Frustrating spins 1/2 on a 10-site fragment of the triangular lattice

All 10 sites have spin s = 1/2. H = Σ J Sᵢ·Sⱼ over 13 bonds:
J = 4 on 1–3, 3–4, 4–6, 5–6, 6–7, 7–8, 8–9
J = 1 on 2–3, 8–10
J = x on 1–2, 4–5, 5–7, 9–10
As x rises from 0, bound the first point x* at which the ground state's total spin changes.

Bounds are rounded outwards (lower ones down, upper ones up), and the intercepts and slopes of the states' lines are rounded up. Percentages come from the printed bounds.

Write H = A + xB. For x ≤ 0, Lieb–Mattis applies to the sublattices {1,2,4,5,7,9,10} and {3,6,8}, of spins 7×1/2 = 7/2 and 3×1/2 = 3/2, so S = 2. Let E be the lowest energy with S = 2, and F that of the other 5 sectors. Certified diagonalization (<0.1 s) gives, at x = 0:
S | multiplets | energy ≥ | slope ⟨B⟩ ≤
0 | 42 | −12.268 | 0.345
1 | 90 | −12.572 | 0.616
2 | 75 | −12.741 | 0.808
3 | 35 | −7.598 | 0.823
4 | 9 | −1.270 | 0.965
5 | 1 | 7.499 | 1.001

Split B into solvable pieces, with S(…) summing spins:
  S₅·S(4,7) ≥ −(1/2)×(1 + 1) = −1
  S₁·S₂ ≥ −(1/2)×(1/2 + 1) = −0.75; likewise S₉·S₁₀
So B ≥ −1 − 2×0.75 = −2.5. By Weyl, F ≥ −12.572 − 2.5x while E's state at x = 0 gives E ≤ −12.74 + 0.808x, so x* ≥ 0.168/3.308 ≥ 0.0507.

E and F are concave, so they lie above their chords and below their states' lines ⟨A⟩ + x⟨B⟩. The spin holds while one of E's lines is under F's chords, and has changed once one of F's lines is under E's chords. A coarse scan first finds the spin changed at x = 1, so start there.
x = 1: E ≥ −11.969 with line −12.697 + 0.729x, and F ≥ −12.44 (S = 0) with line −11.834 − 0.604x.
  −12.74 + 0.808x minus F's chord is −0.168 at 0 and 0.508 at 1, so x* ≥ 1×0.168/0.676 ≥ 0.24.
  −11.834 − 0.604x minus E's chord is 0.907 at 0 and −0.469 at 1, so x* ≤ 1×0.907/1.376 ≤ 0.66.
x = 0.5: E ≥ −12.345 with line −12.731 + 0.774x, and F ≥ −12.303 (S = 1) with line −12.525 + 0.447x.
  [0, 0.5] is safe: at worst, at 0.5, −12.344 < −12.303.
  −12.731 + 0.774x minus F's chord is −0.041 at 0.5 and 0.483 at 1, so x* ≥ 0.5 + 0.5×0.041/0.524 ≥ 0.53.
  −12.525 + 0.447x minus E's chord is 0.0435 at 0.5 and −0.109 at 1, so x* ≤ 0.5 + 0.5×0.0435/0.1525 ≤ 0.65.
x = 0.7: E ≥ −12.192 with line −12.721 + 0.757x, and F ≥ −12.287 (S = 0) with line −12.006 − 0.399x.
  −12.731 + 0.774x minus F's chord is −0.041 at 0.5 and 0.0978 at 0.7, so x* ≥ 0.5 + 0.2×0.041/0.1388 ≥ 0.559.
  −12.006 − 0.399x minus E's chord is 0.1395 at 0.5 and −0.0933 at 0.7, so x* ≤ 0.5 + 0.2×0.1395/0.2328 ≤ 0.620.
x = 0.6: E ≥ −12.268 with line −12.726 + 0.766x, and F ≥ −12.261 (S = 1) with line −12.5 + 0.402x.
  [0.5, 0.6] is safe: at worst, at 0.6, −12.266 < −12.261.
  −12.721 + 0.757x minus F's chord is −0.0058 at 0.6 and 0.0959 at 0.7, so x* ≥ 0.6 + 0.1×0.0058/0.1017 ≥ 0.605.
x = 0.63: E ≥ −12.2447 with line −12.7252 + 0.7629x, and F ≥ −12.2606 (S = 0) with line −12.0486 − 0.3362x.
  −12.7252 + 0.7629x minus F's chord is −0.00646 at 0.6 and 0.016027 at 0.63, so x* ≥ 0.6 + 0.03×0.00646/0.022487 ≥ 0.6086.
  −12.0486 − 0.3362x minus E's chord is 0.01768 at 0.6 and −0.015706 at 0.63, so x* ≤ 0.6 + 0.03×0.01768/0.033386 ≤ 0.6159.
x = 0.612: E ≥ −12.2584 with line −12.7261 + 0.7644x, and F ≥ −12.2554 (S = 1) with line −12.4975 + 0.3958x.
  [0.6, 0.612] is safe: at worst, at 0.612, −12.258 < −12.256.
  −12.7252 + 0.7629x minus F's chord is −0.0029052 at 0.612 and 0.016027 at 0.63, so x* ≥ 0.612 + 0.018×0.0029052/0.0189322 ≥ 0.6147.
  −12.0486 − 0.3362x minus E's chord is 0.0040456 at 0.612 and −0.015706 at 0.63, so x* ≤ 0.612 + 0.018×0.0040456/0.0197516 ≤ 0.6157.

So 0.6147 ≤ x* ≤ 0.6157. The width is 0.16% of the lower end, and Weyl's bound reached 8.2% of that end. To first order in x, S = 1 would cross at (−12.572 + 12.741)/(0.808 − 0.616) ≈ 0.880. Classical spins start to cant near 0.800. Further diagonalization finds a ground state with S = 0 at x = 0.617, 1, 1.5, 2 and 3; S = 1 at x = 5 and 10.